Pairing of 9 active electrons in shells of a cubic grain: quasi-spin bounds

Above three frozen levels, the model keeps four levels at ε = 0, 1, 3, 6 (in model units), with room for 3, 1, 6, 3 time-reversed pairs. Of the 9 electrons, one in level 1 stays unpaired (seniority 1), and its fixed energy 0 is left out. With p_j pairs in level j, and S₊ = Σ S_j₊ creating a pair in any state,
H = 2 p₂ + 6 p₃ + 12 p₄ − G S₊S₋, G = 0.5.
Bound the lowest energy E in this sector.

Bounds are rounded outwards (lower ones down, upper ones up), and the terms that go into them to the safe side. Gaps come from the printed numbers, unless stated otherwise.

Blocking leaves Ω = 2, 1, 6, 3 places for 4 pairs. The levels are quasi-spins 1, 1/2, 3, 3/2, with S_j₊S_j₋ = p_j(Ω_j − p_j + 1). The Fermi sea p = (2, 1, 1, 0) gives E ≤ 8 − 0.5·(2·1 + 1·1 + 1·6) = 3.5. The total quasi-spin is ≤ 6, so its Casimir gives S₊S₋ ≤ 4·9 = 36 and E ≥ 8 − 0.5·36 = −10. The state φ that attains 36 fills each level to 1/3, and has energy (1/3)·74 − 18 ≤ 6.67.

Schur complement. The state φ draws 4 of 12 places without replacement, so its energy variance is (4·8/11)·[652/12 − (74/12)²] ≤ 47.435. Orthogonal to φ the quasi-spin is ≤ 5, so S₊S₋ ≤ 3·8 and H ≥ 8 − 0.5·24 = −4. With φ's energy rounded down, the lower root of (6.666 − E)(−4 − E) = 47.435 gives E ≥ −7.38.

Pair vibrations (RPA). Close the lowest two levels, with three pairs and energy 2. Let b = S_j₋/√Ω_j above and S_j₊/√Ω_j below. Then b†b is at most the number of excitations and [b, b†] ≤ 1, so Bogoliubov's sum of squares for true bosons, if stable, still bounds H from below. Give the bosons the coupling 0.24, and bound the other 0.26 of G by the Casimir. The modes solve
2/z + 1/(z − 2) + 6/(6 − z) + 3/(12 − z) = 1/0.24.
At z = 3.789 the left side is at most 0.5279 + 0.5590 + 2.7138 + 0.3654 < 1/0.24, so this chemical potential is stable, and the roots below that are ≤ 0.572 and 2.799. Their shifts from the closed levels give the zero-point energy, and the extra pair counts at the chemical potential, so E ≥ 2 + 3.789 − (0.572 − 0) − (2.799 − 2) − 0.26·36 ≥ −4.95.

Two-level pieces. Write H as a sum of three pieces, each with one step of the spectrum and a share of G, so that E is at least the sum of their minima. With q pairs above level k, a piece is tridiagonal in q, for two quasi-spins that Perron–Frobenius makes maximal.
k | piece | quasi-spins | q | lowest ≥
1 | 2 q − 0.1 S₊S₋ | 1, 5 | 2 to 4 | 1.690
2 | 4 q − 0.29 S₊S₋ | 3/2, 9/2 | 1 to 4 | −1.278
3 | 6 q − 0.11 S₊S₋ | 9/2, 3/2 | 0 to 3 | −2.784
Piece 1 has diagonal (2, 3.4, 5.2) and off-diagonal −0.1·(√48, √56). Shifted by −1.690, its pivots are 0.310, 0.162, 0.045 > 0.
Piece 2 has diagonal (0.52, 2.2, 5.04, 9.04) and off-diagonal −0.29·(√48, √84, √72). Shifted by 1.278, its pivots are 1.80, 1.23, 0.588, 0.017 > 0.
Piece 3 has diagonal (−2.64, 3.36, 9.8, 16.68) and off-diagonal −0.11·(√72, √84, √48). Shifted by 2.784, its pivots are 0.144, 0.0940, 1.77, 19 > 0.
Summing all three, E ≥ −2.38.

Barta. No off-diagonal element of H is positive, so E is at least the least local energy Hψ/ψ of any ψ > 0. With the amplitude Π x_j^p_j on each placement of the 4 pairs, Hψ/ψ = Σ 2ε_j p_j − G[4 + (Σ p_j/x_j)(Σ (Ω_j − p_j) x_j)]. For x = 1, 0.91, 0.37, 0.21, the five lowest of the 20 fillings p and the highest are
(2, 1, 1, 0): 8 − 0.5·(4 + 5.802·2.48) ≥ −1.20
(2, 0, 2, 0): 12 − 0.5·(4 + 7.406·3.02) ≥ −1.19
(0, 0, 4, 0): 24 − 0.5·(4 + 10.811·4.28) ≥ −1.14
(1, 0, 3, 0): 18 − 0.5·(4 + 9.109·3.65) ≥ −0.63
(0, 0, 3, 1): 30 − 0.5·(4 + 12.871·4.44) ≥ −0.58
(1, 1, 0, 2): 26 − 0.5·(4 + 11.623·3.43) ≥ 4.06
So E ≥ −1.20.

The projected BCS state (S₁₊ + 0.72 S₂₊ + 0.31 S₃₊ + 0.14 S₄₊)⁴|blocked⟩/4! has a squared norm of about 0.752, the t⁴ coefficient of (1 + t)² (1 + 0.5184 t) (1 + 0.0961 t)⁶ (1 + 0.0196 t)³. It has ⟨p⟩ ≈ 1.65, 0.695, 1.49, 0.172 and, from unrounded values, Σ 2ε_j⟨p_j⟩ ≤ 12.3701 and ⟨S₊S₋⟩ ≥ 25.1973, so E ≤ 12.3701 − 0.5·25.1973 ≤ −0.228. Barta's least and greatest local energies Hψ/ψ for a converged ψ > 0 (20 components, 20 ms) give −0.252 ≤ E ≤ −0.251, with ⟨p⟩ ≈ 1.65, 0.697, 1.48, 0.172. That upper bound is a gain of 3.751 on the sea, of which this projected state misses 0.61%.

The column G = 0.5 gives the gap from each lower bound above to −0.251, as a share of that gain. The other two use their own gains, and retuned, unrounded bounds.
method | G = 0.125 | G = 0.5 | G = 2 | time
Casimir | 1872% | 260% | 37% | <1 ms
Schur | 2550% | 190% | 5.6% | <1 ms
bosons | 27% | 125% | 25% | 80 ms
two-level pieces | 263% | 57% | 2.8% | 20 ms
Barta | 131% | 25% | 1.2% | 20 ms